Certifying the spin gap of an acyclic C₁₂H₁₄ non-Kekulé diradical in the extended Hubbard model

The molecule is C₁₂H₁₄, with the SMILES [CH2]C(=C)C=CC=CC([CH2])=CC=C. Its 12 carbons, numbered in that order, have one π orbital each, and the 11 bonds are 1–2–3, 4–5–6–7–8–9, 10–11–12, 2–4 and 8–10. The Hamiltonian is H = −t Σ hᵢⱼ + U Σ nᵢ↑nᵢ↓ + V Σ (nᵢ − 1)(nⱼ − 1), where hᵢⱼ = Σσ (c†ᵢσ cⱼσ + h.c.) hops along a bond. Here t = 1, U = 3 and V = 0.5 on the bonds, so energies are in units of t.

For 12 π electrons in this finite lattice model, E(S) is the lowest energy with total spin S. Which spin lies lowest, and by how much?

Bounds are rounded outwards (lower ones down, upper ones up). Gaps and ratios come from the rounded numbers.

The Hückel levels are ±2.0444, ±1.8677, ±1.4142, ±1.0742, ±0.4223 and 0 (twice), so 12 free electrons leave an open shell, with two in the two orbitals at 0. That level is spanned by |1⟩ − |3⟩ and |9⟩ − |10⟩ + |12⟩, which share no atom. Atoms 1, 3, 4, 6, 8 and 11 form one sublattice, against six in the other, so Ovchinnikov's rule suggests S = 0. The table has the first four of the seven possible spins.

S | multiplets | free electrons | E(S) ≤ (Lanczos vector)
0 | 226,512 | −13.65 | −8.0828
1 | 382,239 | −13.65 | −8.0677
2 | 196,625 | −12.80 | −7.6246
3 | 44,044 | −10.65 | −6.2473

The trial states suggest Δ = E(1) − E(0) ≈ 0.0151, but a positive lower bound on Δ needs a lower bound on E(1) above −8.0828. We minimize ⟨H⟩ over moments for which ⟨A†B⟩ is a positive semidefinite matrix, and verify the dual solution in interval arithmetic. The sector enters as ⟨A†Z⟩ = 0 for Z = Σnᵢ − 12 and the total Sᶻ − S and S⁺, which annihilate a multiplet's top state. Moments are averaged over particle–hole conjugation and the symmetry (1↔3). Rung 0 draws A and B from 1, cᵢσ, nᵢ, nᵢ↑nᵢ↓, cᵢ↑cᵢ↓ and the spins Sᵢ, and each later rung adds a family, all together with adjoints, spin-rotated images and i ↔ j.

rung | added | moments | seconds | E(0) ≥ | E(1) ≥ | Δ ≥ | Δ ≤
0 | – | 265 and 469 | 0.4 | −13.6456 | −13.6456 | −5.5628 | 5.5779
1 | nᵢ↓cᵢ↑ on the 12 atoms | 346 and 636 | 0.6 | −9.7263 | −9.5389 | −1.4561 | 1.6586
2 | c†ᵢσ cⱼσ′ and cᵢσ cⱼσ′ on the 11 bonds | 680 and 1450 | 4.6 | −8.7746 | −8.6449 | −0.5621 | 0.7069
3 | Sᶻᵢcⱼ↑ + S⁻ᵢcⱼ↓ on the 11 bonds | 932 and 1955 | 7.7 | −8.4300 | −8.3674 | −0.2846 | 0.3623
4 | nᵢcⱼ↑ on the 11 bonds | 1324 and 2750 | 19 | −8.3756 | −8.3184 | −0.2356 | 0.3079
5 | c†ⱼ↓cᵢ↑cᵢ↓ on the 11 bonds | 1856 and 3825 | 40 | −8.3290 | −8.2677 | −0.1849 | 0.2613

No rung proves Δ > 0: the last leaves 0.2000 between the bounds on E(1), which is 13 times the expected gap. The differences of each rung's two lower bounds, 0.1874, 0.1297, 0.0626, 0.0572 and 0.0613 from rung 1 on, are only estimates. At rung 3, a rotation-invariant mixture with only ⟨S²⟩ ≥ 2 has 932 moments and gives E(1) ≥ −8.4321, a loss of 0.0647. Keeping Sᶻ = 1 but dropping the condition on S⁺ gives −8.3682, a loss of 0.0008.

Some uncertified moments at rung 5, beside the symmetry-averaged trial states', are:

moment | S = 0, optimum | S = 0, trial | S = 1, optimum | S = 1, trial
⟨Sᶻ₁⟩ | 0.000 | 0.000 | 0.254 | 0.290
⟨Sᶻ₂⟩ | 0.000 | 0.000 | −0.056 | −0.078
⟨Sᶻ₄⟩ | 0.000 | 0.000 | 0.037 | 0.021
⟨Sᶻ₅⟩ | 0.000 | 0.000 | −0.0003 | −0.023
⟨Sᶻ₆⟩ | 0.000 | 0.000 | 0.001 | −0.017
⟨Sᶻ₇⟩ | 0.000 | 0.000 | 0.034 | 0.013
⟨Sᶻ₈⟩ | 0.000 | 0.000 | −0.044 | −0.064
⟨Sᶻ₉⟩ | 0.000 | 0.000 | 0.206 | 0.209
⟨h₁₂⟩ | 1.098 | 1.130 | 1.100 | 1.135
⟨h₂₄⟩ | 0.865 | 0.756 | 0.847 | 0.734
⟨h₄₅⟩ | 1.322 | 1.403 | 1.310 | 1.422
⟨h₅₆⟩ | 0.995 | 0.889 | 0.999 | 0.862
⟨h₆₇⟩ | 1.319 | 1.396 | 1.301 | 1.416
⟨h₇₈⟩ | 0.875 | 0.781 | 0.880 | 0.759
⟨h₈₉⟩ | 1.171 | 1.242 | 1.167 | 1.260
⟨h₈,₁₀⟩ | 0.984 | 0.948 | 0.968 | 0.942
electrons per orbital at −1.0742 | 1.841 | 1.840 | 1.835 | 1.834
electrons per orbital at −0.4223 | 1.679 | 1.696 | 1.614 | 1.715
electrons per orbital at 0.0000 | 1.000 | 1.000 | 1.000 | 1.000
electrons per orbital at 0.4223 | 0.321 | 0.304 | 0.386 | 0.285

For other values of V the first rungs give these lower bounds on Δ.

V | E(0) ≤ | E(1) ≤ | difference | rung 1 | rung 2 | rung 3
0 | −7.442 | −7.426 | 0.016 | −0.769 | −0.634 | −0.263
0.375 | −7.913 | −7.898 | 0.015 | −1.266 | −0.578 | −0.277
0.75 | −8.443 | −8.429 | 0.014 | −1.883 | −0.541 | −0.310
1.5 | −9.770 | −9.760 | 0.010 | −3.624 | −0.591 | −0.535
3 | −18.512 | −16.181 | 2.331 | −4.704 | 0.379 | 0.379